Five bosons on Haldane's sphere at 2l = 9 with Coulomb repulsion

N = 5 bosons share the 10 orbitals of one Landau level on a sphere, a finite shell with l = 9/2. That is one flux quantum above the value 2l = 2 N − 2 of Laughlin's ν = 1/2 state. With n_m the number of pairs of angular momentum 2l − m (m even), and Haldane's pseudopotentials V_m as coefficients,
H = 0.9762 n₀ + 0.3867 n₂ + 0.2999 n₄ + 0.2654 n₆ + 0.2508 n₈.
These are the rounded values for 1/r (in units of e²/εℓ) in the n = 0 Landau level, with r the chord in magnetic lengths ℓ and radius √(9/2). There is no neutralizing background. Bound the ground-state energy E.

Bounds are rounded outwards (lower ones down, upper ones up), and the certificate's constant down. Gaps come from the printed numbers.

The 5 numbers n_m ≥ 0 sum to 10. Spread evenly over the pair states they give 5.501, the mean energy of all 2,002 states. The occupations 1000300001 of the L_z orbitals give E ≤ 4.261. An unrestricted condensate (80 ms) gives E ≤ 4.804. The best vector in 102 occupation states (20 ms) gives E ≤ 3.344. Gaps to the best upper bound are given as shares of the 2.157 gained below that mean.

Minimizing ⟨H⟩ over mean n_m, under conditions that every state obeys, bounds E from below. The rank-k density multipole has the square G_k = 5 + 2 Σ R_k(m) n_m ≥ 0, where the 6j symbol in R_k(m) = 10(−1)^m{9/2 9/2 9−m; 9/2 9/2 k} makes it a polynomial in x = (9 − m)(10 − m)/49.5 − 1: R₁ = x, R₂ = (99 x² + 2 x − 33)/64.
With G₁ alone, the minimum 3.236 has n₂ ≈ 2.74 and n₄ ≈ 7.26, where R₁ ≈ 0.131, −0.394 and G₁ = 0. Dually, with rounded multipliers, every V_m ≥ 0.3649 + 0.1653 R₁, and Σ R_k n_m ≥ −2.5, so E ≥ 10·0.3649 − 2.5·0.1653 ≥ 3.235.
With G₁ and G₂ alone, the minimum 3.279 has n₂ ≈ 3.78, n₄ ≈ 5.26 and n₈ ≈ 0.962, where R₂ ≈ −0.485, −0.288, 0.879 and G₁ = G₂ = 0. Dually, again with rounded multipliers, every V_m ≥ 0.3852 + 0.1827 R₁ + 0.0465 R₂, so E ≥ 10·0.3852 − 2.5·0.2292 ≥ 3.279.
Each row gives the bound, and the multipole that its minimum violates most, both from unrounded n_m.
conditions | E ≥ | gap | worst multipole | time
G_k, k ≤ 1 | 3.236 | 5.0% | G₂ = −1.8 | <1 ms
G_k, k ≤ 2 | 3.279 | 3.0% | all ≥ 0 | <1 ms
Onsager's choice, subtracting the potential's own multipole expansion, gives 2.547 (gap 37%).

A rounded certificate for the full linear program subtracts
0.091 G₁ + 0.023 G₂
from H, leaving the constant −0.57000 and pair energies ≥ 0.38483. So E ≥ 10·0.38483 − 0.57000 ≥ 3.278. The best trial state's excess of 0.066 over that sits, by unrounded values, in G₁ (50%), G₂ (41%) and n₆ (6%), with the other 3% in smaller terms. The unrounded certificate, which isn't printed, proves the stronger 3.279.

In all, 3.279 ≤ E ≤ 3.344, with the lower bound from the unrounded certificate.

The mean n_m at each optimum, and the structure factor from all the unrounded n_m (uncertified):
m | x | spread evenly | linear program | best trial
0 | 0.82 | 3.45 | 0 | 0.0009
2 | 0.13 | 2.73 | 3.78 | 5.06
4 | −0.39 | 2.00 | 5.26 | 2.50
6 | −0.76 | 1.27 | 0 | 1.69
8 | −0.96 | 0.55 | 0.96 | 0.75
G_k/5 for k = 1, …, 9, linear program: 0, 0, 1.26, 1.58, 0.68, 1.75, 2.13, 1.36, 1.41.
Best trial: 0.07, 0.23, 0.76, 1.41, 1.68, 1.62, 1.51, 1.47, 1.49.

Adding ⟨H⟩ ≤ 3.344 and extremizing each quantity proves that every ground state has ⟨n₀⟩ ≤ 0.16, 3.19 ≤ ⟨n₂⟩ ≤ 5.64, 2.55 ≤ ⟨G₅⟩ ≤ 13.58 and G₁ ≤ 0.706. As L(L + 1) = 24.75 G₁, its angular momentum is L ≤ 7/2, out of a possible 45/2.